A particle in a polyiamond of 30 triangles

·· ·· ▲A ▼B ▲C ▼D ·· ··
▼E ▲F ▼G ▲H ▼I ▲J ▼K ··
▲L ▼M ▲N ▼O ▲P ▼Q ▲R ▼S
▼T ▲U ▼V ▲W ▼X ▲Y ▼Z ··
·· ▼a ▲b ▼c ·· ▼d ·· ··

These equilateral triangles of side 1 are joined along their common edges. Bound the lowest eigenvalue λ₁ of the continuum −∇² with hard walls. Is the uncorrected Crouzeix–Raviart level a lower bound?

Bounds are rounded outwards (lower ones down, upper ones up), and the tabulated levels μ are rounded down. Gaps and percentages come from the printed numbers.

The area is 15√3/2, so Faber–Krahn gives λ₁ ≥ 1.398. Along the three lattice directions, chord lengths ℓ are at most (5, 4, 4) in H, I, N, O and V; (4, 4, 4) in F, G, J, M, P, Q, W and X; (5, 4, 3) in U. Each chord costs at least π²/ℓ², |∇ψ|² is 2/3 of the three squared derivatives' sum, and no triangle, listed or not, has a smaller Σ1/ℓ² than the first, so λ₁ ≥ (2π²/3)(1/25 + 1/16 + 1/16) ≥ 1.085.

Crouzeix–Raviart functions are linear on each triangle and match only at edge midpoints. Their lowest level μ obeys μu = 16u − 4s, where s sums u over the other edges of an edge's two triangles. By Collatz–Wielandt, the largest s/u for any positive u on the 36 inner edges bounds μ from below:

edge | u | s | s/u ≤
AB | 16 | 34 + 22 = 56 | 3.500
AG | 34 | 16 + 46 + 61 = 123 | 3.618
BC | 22 | 16 + 18 + 43 = 77 | 3.500
CD | 18 | 22 + 43 = 65 | 3.612
CI | 43 | 22 + 18 + 64 + 52 = 156 | 3.628
EF | 26 | 46 + 46 = 92 | 3.539
FG | 46 | 34 + 26 + 46 + 61 = 167 | 3.631
FM | 46 | 26 + 46 + 34 + 62 = 168 | 3.653
GH | 61 | 34 + 46 + 64 + 78 = 222 | 3.640
HI | 64 | 43 + 61 + 78 + 52 = 234 | 3.657
HO | 78 | 61 + 64 + 79 + 81 = 285 | 3.654
IJ | 52 | 43 + 64 + 29 + 54 = 190 | 3.654
JK | 29 | 52 + 54 = 106 | 3.656
JQ | 54 | 52 + 29 + 69 + 47 = 197 | 3.649
LM | 34 | 46 + 16 + 62 = 124 | 3.648
LT | 16 | 34 + 24 = 58 | 3.625
MN | 62 | 46 + 34 + 79 + 67 = 226 | 3.646
NO | 79 | 78 + 62 + 67 + 81 = 288 | 3.646
NV | 67 | 62 + 79 + 47 + 57 = 245 | 3.657
OP | 81 | 78 + 79 + 69 + 70 = 296 | 3.655
PQ | 69 | 54 + 81 + 70 + 47 = 252 | 3.653
PX | 70 | 81 + 69 + 58 + 48 = 256 | 3.658
QR | 47 | 54 + 69 + 20 + 26 = 169 | 3.596
RS | 20 | 47 + 26 = 73 | 3.650
RZ | 26 | 47 + 20 + 26 = 93 | 3.577
TU | 24 | 16 + 47 + 23 = 86 | 3.584
UV | 47 | 67 + 24 + 23 + 57 = 171 | 3.639
Ua | 23 | 24 + 47 + 10 = 81 | 3.522
VW | 57 | 67 + 47 + 58 + 35 = 207 | 3.632
WX | 58 | 70 + 57 + 35 + 48 = 210 | 3.621
Wc | 35 | 57 + 58 + 13 = 128 | 3.658
XY | 48 | 70 + 58 + 26 + 21 = 175 | 3.646
YZ | 26 | 26 + 48 + 21 = 95 | 3.654
Yd | 21 | 48 + 26 = 74 | 3.524
ab | 10 | 23 + 13 = 36 | 3.600
bc | 13 | 35 + 10 = 45 | 3.462

So μ ≥ 16 − 4×128/35 = 48/35, from PX and Wc. Liu's bound 1/λ₁ ≤ 1/μ + (0.1893h)² allows for what such functions miss on triangles of side h. With h = 1 it gives λ₁ ≥ 1.307. From above, take a continuous piecewise linear ψ with these values on the lattice with h = 1/2, where dots lie on the wall:

             ·   ·   ·   ·   ·
           ·   4   4   2   ·
 ·   ·   ·   7  10   8   ·   ·   ·
   ·   4  10  14  14  10   4   ·
     ·  10  17  19  16  10   ·   ·   ·
   ·   8  16  20  20  15   8   2   ·
 ·   5  12  17  19  16  11   5   ·
   ·   7  12  14  12   9   5   ·
     ·   6   9   7   ·   3   ·
       ·   3   4   ·   ·   ·
         ·   ·   ·       ·

With Σψ² = 5452 and Σψψ′ = 14555 over neighbouring pairs, λ₁ ≤ 32(16356 − 14555)/(16356 + 14555) ≤ 1.865. On finer meshes, the same two methods give:

h | edges | μ | lower | upper | gap/upper | time
1/2 | 162 | 1.599 | 1.576 | 1.855 | 15% | 20 ms
1/4 | 684 | 1.6637 | 1.657 | 1.760 | 5.9% | 30 ms
1/8 | 2808 | 1.6895 | 1.6879 | 1.7275 | 2.3% | 70 ms
1/16 | 11376 | 1.70006 | 1.6996 | 1.7155 | 0.93% | 0.8 s (also bounding λ₂ to λ₅)

Given λ₂ ≥ 3.9 from the last mesh, Lehmann–Goerisch with 2505 quartic functions narrows this to 1.707479 ≤ λ₁ ≤ 1.707543.

At h = 1, μ ≈ 1.439. With λ₁ ≈ 1.7075, and from h = 1 to 1/16, μ/λ₁ − 1 is −16%, −6.4%, −2.6%, −1.1% and −0.44%. So μ isn't seen to exceed λ₁ on these meshes, though only Liu's term guarantees a bound. That term accounts for 17% of the slack at h = 1/2 and 5.8% at 1/16.